Ising trimerized chain, with J₁, J₂, J₃, J₄ and h

Each cell of an infinite trimerized chain has spins a, b and c, each ±1. A prime marks a spin of the previous cell. The energy is the sum over cells of w = J₁(ab + bc) + J₂ac′ + J₃ac + J₄abc − h(a + b + c). Bound the least energy per cell, E₀, over all sequences, for (J₁, J₂, J₃, J₄, h) = (4, 5, 2, −5, 8), (3, 4, 1, 3, 4) and (−1, 1, 1, 1, 2).

A sequence is a walk v → v′ on 8 states, the last cell, and w(x) is the cost of appending x. For any function u, u(v′) − u(v) telescopes, so E₀ ≥ min [w + u(v′) − u(v)] over all steps. Any cycle's mean cost is an upper bound, and the best u reaches the minimum mean cycle.

For (4, 5, 2, −5, 8), no step is cheaper than appending +++ to ++−, so E₀ ≥ 8 − 5 + 2 − 5 − 24 = −24. Let fₖ(v) = min [w + fₖ₋₁(v′)], with f₀ = 0, be the least cost of k steps from v.

v | w(+++) | w(++−) | w(+−+) | w(+−−) | w(−++) | w(−+−) | w(−−+) | w(−−−) | f₁ | f₂ | f₃ | f₄
+++ | −14 | 0 | −4 | 6 | −10 | −8 | −4 | 34 | −14 | −32 | −46 | −64
++− | −24 | −10 | −14 | −4 | 0 | 2 | 6 | 44 | −24 | −38 | −56 | −70
+−+ | −14 | 0 | −4 | 6 | −10 | −8 | −4 | 34 | −14 | −32 | −46 | −64
+−− | −24 | −10 | −14 | −4 | 0 | 2 | 6 | 44 | −24 | −38 | −56 | −70
−++ | −14 | 0 | −4 | 6 | −10 | −8 | −4 | 34 | −14 | −32 | −46 | −64
−+− | −24 | −10 | −14 | −4 | 0 | 2 | 6 | 44 | −24 | −38 | −56 | −70
−−+ | −14 | 0 | −4 | 6 | −10 | −8 | −4 | 34 | −14 | −32 | −46 | −64
−−− | −24 | −10 | −14 | −4 | 0 | 2 | 6 | 44 | −24 | −38 | −56 | −70

Cutting the walk into free pieces of k steps gives E₀ ≥ min fₖ/k = −24, −19, −56/3, −35/2. Karp's algorithm finds the cycle (+++ −+−), which gives E₀ ≤ −16, leaving gaps of 13%, 5.0%, 4.4%, 2.5%. Gaps are relative to the full range of the energy per cell, from the minimum to the maximum mean cycle, 60. Take u = min [fₖ + 16k] over k = 0 to 4. Then no excess Δ = w + u(v′) − u(v) + 16 is negative:

v | u | Δ(+++) | Δ(++−) | Δ(+−+) | Δ(+−−) | Δ(−++) | Δ(−+−) | Δ(−−+) | Δ(−−−)
+++ | 0 | 2 | 8 | 12 | 14 | 6 | 0 | 12 | 42
++− | −8 | 0 | 6 | 10 | 12 | 24 | 18 | 30 | 60
+−+ | 0 | 2 | 8 | 12 | 14 | 6 | 0 | 12 | 42
+−− | −8 | 0 | 6 | 10 | 12 | 24 | 18 | 30 | 60
−++ | 0 | 2 | 8 | 12 | 14 | 6 | 0 | 12 | 42
−+− | −8 | 0 | 6 | 10 | 12 | 24 | 18 | 30 | 60
−−+ | 0 | 2 | 8 | 12 | 14 | 6 | 0 | 12 | 42
−−− | −8 | 0 | 6 | 10 | 12 | 24 | 18 | 30 | 60

Δ vanishes along −+− → +++ → −+−, which repeats (+++ −+−), so E₀ = J₃ + J₄ − J₂ − h = −16. No other cycle ties. A cheapest fault, …(+++ −+−) +++ +++ −+− (+++ −+−)…, pays 2 on +++ → +++. Now vary h ≥ 0 alone. As E₀ is concave, certificates at the crossings and limits (not shown) prove the whole table.

a ground state | E₀ | range
(+−−) | h − 12 | 0 ≤ h ≤ 1
(+−+ −+−) | −11 | 1 ≤ h ≤ 3
(+++ −+−) | −8 − h | 3 ≤ h ≤ 9
(+++) | 10 − 3h | h ≥ 9

For (3, 4, 1, 3, 4), no step is cheaper than appending +−+ to ++−, so E₀ ≥ −6 − 4 + 1 − 3 − 4 = −16.

v | w(+++) | w(++−) | w(+−+) | w(+−−) | w(−++) | w(−+−) | w(−−+) | w(−−−) | f₁ | f₂ | f₃ | f₄
+++ | 2 | −4 | −8 | 10 | −12 | −2 | 2 | 12 | −12 | −24 | −36 | −48
++− | −6 | −12 | −16 | 2 | −4 | 6 | 10 | 20 | −16 | −28 | −40 | −52
+−+ | 2 | −4 | −8 | 10 | −12 | −2 | 2 | 12 | −12 | −24 | −36 | −48
+−− | −6 | −12 | −16 | 2 | −4 | 6 | 10 | 20 | −16 | −28 | −40 | −52
−++ | 2 | −4 | −8 | 10 | −12 | −2 | 2 | 12 | −12 | −24 | −36 | −48
−+− | −6 | −12 | −16 | 2 | −4 | 6 | 10 | 20 | −16 | −28 | −40 | −52
−−+ | 2 | −4 | −8 | 10 | −12 | −2 | 2 | 12 | −12 | −24 | −36 | −48
−−− | −6 | −12 | −16 | 2 | −4 | 6 | 10 | 20 | −16 | −28 | −40 | −52

So E₀ ≥ min fₖ/k = −16, −14, −40/3, −13. Karp's algorithm finds the cycle (++−), which gives E₀ ≤ −12, leaving gaps of 13%, 6.3%, 4.2%, 3.1%. Gaps are relative to the full range, 32. Take u = min [fₖ + 12k] over k = 0 to 4. Then no excess Δ = w + u(v′) − u(v) + 12 is negative:

v | u | Δ(+++) | Δ(++−) | Δ(+−+) | Δ(+−−) | Δ(−++) | Δ(−+−) | Δ(−−+) | Δ(−−−)
+++ | 0 | 14 | 4 | 4 | 18 | 0 | 6 | 14 | 20
++− | −4 | 10 | 0 | 0 | 14 | 12 | 18 | 26 | 32
+−+ | 0 | 14 | 4 | 4 | 18 | 0 | 6 | 14 | 20
+−− | −4 | 10 | 0 | 0 | 14 | 12 | 18 | 26 | 32
−++ | 0 | 14 | 4 | 4 | 18 | 0 | 6 | 14 | 20
−+− | −4 | 10 | 0 | 0 | 14 | 12 | 18 | 26 | 32
−−+ | 0 | 14 | 4 | 4 | 18 | 0 | 6 | 14 | 20
−−− | −4 | 10 | 0 | 0 | 14 | 12 | 18 | 26 | 32

Δ vanishes along ++− → ++−, which repeats (++−), so E₀ = −J₂ − J₃ − J₄ − h = −12. The only other such cycle, (−++), shares no state with it, so there is no residual entropy. Now vary h ≥ 0 alone.

a ground state | E₀ | range
(+−+ −+−) | −9 | 0 ≤ h ≤ 1
(++−) | −8 − h | 1 ≤ h ≤ 11
(+++) | 14 − 3h | h ≥ 11

For (−1, 1, 1, 1, 2), no step is cheaper than appending +++ to ++−, so E₀ ≥ −2 − 1 + 1 + 1 − 6 = −7.

v | w(+++) | w(++−) | w(+−+) | w(+−−) | w(−++) | w(−+−) | w(−−+) | w(−−−) | f₁ | f₂ | f₃ | f₄
+++ | −5 | −3 | 1 | 3 | −5 | 5 | 1 | 3 | −5 | −10 | −15 | −20
++− | −7 | −5 | −1 | 1 | −3 | 7 | 3 | 5 | −7 | −12 | −17 | −22
+−+ | −5 | −3 | 1 | 3 | −5 | 5 | 1 | 3 | −5 | −10 | −15 | −20
+−− | −7 | −5 | −1 | 1 | −3 | 7 | 3 | 5 | −7 | −12 | −17 | −22
−++ | −5 | −3 | 1 | 3 | −5 | 5 | 1 | 3 | −5 | −10 | −15 | −20
−+− | −7 | −5 | −1 | 1 | −3 | 7 | 3 | 5 | −7 | −12 | −17 | −22
−−+ | −5 | −3 | 1 | 3 | −5 | 5 | 1 | 3 | −5 | −10 | −15 | −20
−−− | −7 | −5 | −1 | 1 | −3 | 7 | 3 | 5 | −7 | −12 | −17 | −22

So E₀ ≥ min fₖ/k = −7, −6, −17/3, −11/2. Karp's algorithm finds the cycle (+++), which gives E₀ ≤ −5, leaving gaps of 17%, 8.3%, 5.6%, 4.2%. Gaps are relative to the full range, 12. Take u = min [fₖ + 5k] over k = 0 to 4. Then no excess Δ = w + u(v′) − u(v) + 5 is negative:

v | u | Δ(+++) | Δ(++−) | Δ(+−+) | Δ(+−−) | Δ(−++) | Δ(−+−) | Δ(−−+) | Δ(−−−)
+++ | 0 | 0 | 0 | 6 | 6 | 0 | 8 | 6 | 6
++− | −2 | 0 | 0 | 6 | 6 | 4 | 12 | 10 | 10
+−+ | 0 | 0 | 0 | 6 | 6 | 0 | 8 | 6 | 6
+−− | −2 | 0 | 0 | 6 | 6 | 4 | 12 | 10 | 10
−++ | 0 | 0 | 0 | 6 | 6 | 0 | 8 | 6 | 6
−+− | −2 | 0 | 0 | 6 | 6 | 4 | 12 | 10 | 10
−−+ | 0 | 0 | 0 | 6 | 6 | 0 | 8 | 6 | 6
−−− | −2 | 0 | 0 | 6 | 6 | 4 | 12 | 10 | 10

Δ vanishes along +++ → +++, which repeats (+++), so E₀ = 2J₁ + J₂ + J₃ + J₄ − 3h = −5. Other cycles, such as (++−), (−++), (+++ ++−) and (+++ −++), have no excess either. In all, 8 steps on 3 states lie on such cycles. The largest eigenvalue of their adjacency matrix is the root 2.6180 of x² − 3x + 1, whose logarithm, 0.962, is the residual entropy per cell. Now vary h ≥ 0 alone.

a ground state | E₀ | range
(++−) | −3 − h | 0 ≤ h ≤ 2
(+++) | 1 − 3h | h ≥ 2